An acceptor in a spherical valence band without spin–orbit coupling under uniaxial strain

The Luttinger parameters are γ₁ = 1 and γ₂ = γ₃ = −0.1. With spin-1 matrices J, in effective atomic units, H = 0.3p² + 0.3(p·J)² − 0.25J_z² − 1/r. Enclose E, the lowest level with F_z = L_z + J_z = 1 and even parity, in the 3D continuum.

Bounds are rounded outwards (lower ones down, upper ones up). Gaps and percentages come from the printed numbers.

The bands' inverse masses are 1.2 and 0.6. At p = 0 the states J_z = 1, 0, −1 have energies −0.25, 0 and −0.25, so the lowest edge is E₀ = −0.25. The kinetic energy is ½p·Gp for a 9×9 matrix G, whose symmetric choice has eigenvalues 0, 0.9 (×5) and 1.5 (×3). The momenta commute, so 0.3iε_abc J_c can be added to G_ab for free, which makes them 0.6 (×6) and 1.8 (×3).

The kinetic energy is at least 0.3p², and the sector's lowest Coulomb level has n = 1, so E ≥ −1/(2·0.6·1²) − 0.25 ≥ −1.0834. From above, the trial function e^(−λr) with nℓ, m, spin = 1s, 0, 1 has ⟨H⟩ = 0.5λ² − λ − 0.25, and λ = 1 gives E ≤ −0.75.

To prove E ≥ ε, show that H − ε has no negative eigenvalue. For a share t of the kinetic energy, write H − ε = [t(p² + λ²)/2 − 1/r] + W. The bracket is diagonal in the Sturmians, which are Coulomb functions with the common exponent λ and ⟨1/r⟩ = 1. Its entries are tλn − 1, with n = radial nodes + ℓ + 1, so only the first few are negative. W is a sum of squares ‖Xψ‖². Projecting each Xψ on a few Sturmians can only lower it, and leaves a finite matrix (Bazley–Fox).

Take t = 0.59, λ = 1.4 and ε = −0.8283, so that W = ½p·(G − 0.59)p + diag(0.0001, 0.2501, 0.0001). Drop the last term, which is positive. Let c₁ to c₁₀ be ψ's coefficients on (nℓ, m, spin) = (1s, 0, 1), (2s, 0, 1), (3s, 0, 1), (3d, 2, −1), (3d, 1, 0), (3d, 0, 1), (4s, 0, 1), (4d, 2, −1), (4d, 1, 0), (4d, 0, 1). The bracket is nonnegative on all others, and on these it gives
  −0.174c₁² + 0.652c₂² + 1.478c₃² + 1.478c₄² + 1.478c₅² + 1.478c₆² + 2.304c₇² + 2.304c₈² + 2.304c₉² + 2.304c₁₀².
Projected on n ≤ 3, the term in p·(G − t)p adds
  0.2583(c₁ + (√2/3)c₂ − (√3/3)c₃ − (40/41)c₄ + (20√2/41)c₅ − (20√6/123)c₆ − (1/3)c₇ − (20√6/123)c₈ + (20√3/123)c₉ − (20/123)c₁₀)²
  + 0.2870(c₂ − (√2/2)c₇ − (20√3/41)c₈ + (10√6/41)c₉ − (10√2/41)c₁₀)²
  + 0.2665(c₄ + 0.6522c₅ − 1.148c₆ + (√6/6)c₈ + 0.2663c₉ − 0.4689c₁₀)²
  + 0.02409(c₅ − (20√3/41)c₆ + (√6/6)c₉ − (10√2/41)c₁₀)²
  + 0.01864(c₆ + (√6/6)c₁₀)²
  + 0.2221(c₈ + 0.6522c₉ − 1.148c₁₀)²
  + 0.02007(c₉ − (20√3/41)c₁₀)²
  + 0.01554(c₁₀)².
The sum has the diagonal 0.0843, 0.996, 1.56, 1.99, 1.74, 1.91, 2.48, 2.82, 2.56, 2.73. Eliminating c₁₀ down to c₁ gives the pivots 2.73, 2.53, 2.80, 2.45, 1.89, 1.69, 1.95, 1.54, 0.918, 0.0091. With no negative pivots, E ≥ −0.8283.

Now every square is projected on n ≤ N + 1 and ℓ ≤ max ℓ + 1. The upper bound is Rayleigh–Ritz's on n ≤ N, with its own λ, and both are checked in interval arithmetic.
N | max ℓ | functions | λ | t | lower | upper | gap/binding | seconds, given λ
1 | 0 | 1 | 1.4 | 0.59 | −0.836 | −0.750 | 0.16 | 0.08
2 | 1 | 2 | 1.4 | 0.57 | −0.819 | −0.750 | 0.13 | 0.1
3 | 2 | 6 | 1.4 | 0.56 | −0.8065 | −0.7935 | 0.024 | 0.1
5 | 4 | 17 | 1.4 | 0.56 | −0.8001 | −0.79617 | 0.0072 | 0.2
7 | 5 | 31 | 1.4 | 0.55 | −0.7984 | −0.79659 | 0.0033 | 0.2
10 | 6 | 64 | 1.4 | 0.55 | −0.79739 | −0.796693 | 0.0013 | 0.2
14 | 7 | 104 | 1.4 | 0.55 | −0.79701 | −0.796718 | 5.3e-4 | 0.3
20 | 8 | 200 | 1.4 | 0.55 | −0.79683 | −0.796723 | 2.0e-4 | 0.4
28 | 10 | 358 | 1.4 | 0.55 | −0.796766 | −0.796724 | 7.7e-5 | 0.8
40 | 13 | 634 | 1.4 | 0.55 | −0.796740 | −0.796724 | 2.9e-5 | 2
The binding energy obeys 0.546724 ≤ E₀ − E ≤ 0.546740, and relative gaps use its lower end. The earlier lower bounds fall short of the best upper one by 52% (heaviest mass) and 5.8% (the worked projection).

Keeping only the lowest angular momenta, at N = 20 and the same λ, with t searched afresh:
max ℓ | its weight in ψ at N = 40 (uncertified) | lower | upper
0 | 0.9558 | −0.8017 | −0.749
2 | 0.0441 | −0.79684 | −0.796703
4 | 1.7e-5 | −0.79683 | −0.796723
6 | 6.6e-9 | −0.79683 | −0.796723

The best Ritz function's moments (uncertified), with the first trial's in brackets, are ⟨1/r⟩ ≈ 1.10 (1.00), ⟨r⟩ ≈ 1.39 (1.50), ⟨p²⟩ ≈ 1.33 (1.00), ⟨J_z⟩ ≈ 0.932 (1.00) and ⟨J_z²⟩ ≈ 0.991 (1.00).

Other levels, bounded the same way:
sector | level | lower | upper | level − E ≥ | ≤
F_z = 0, even | 1 | −0.56074 | −0.56064 | 0.23598 | 0.23610
F_z = 1, odd | 1 | −0.37402 | −0.37400 | 0.42270 | 0.42274
F_z = 0, odd | 1 | −0.43726 | −0.43724 | 0.35946 | 0.35950

Varying the coefficient of J_z²:
coefficient of J_z² | E₀ | binding at least | at most
0 | 0 | 0.54968 | 0.54973
−0.125 | −0.125 | 0.54802 | 0.54807
−0.25 | −0.25 | 0.54672 | 0.54674
−0.5 | −0.5 | 0.54476 | 0.54481
−1 | −1 | 0.54225 | 0.54230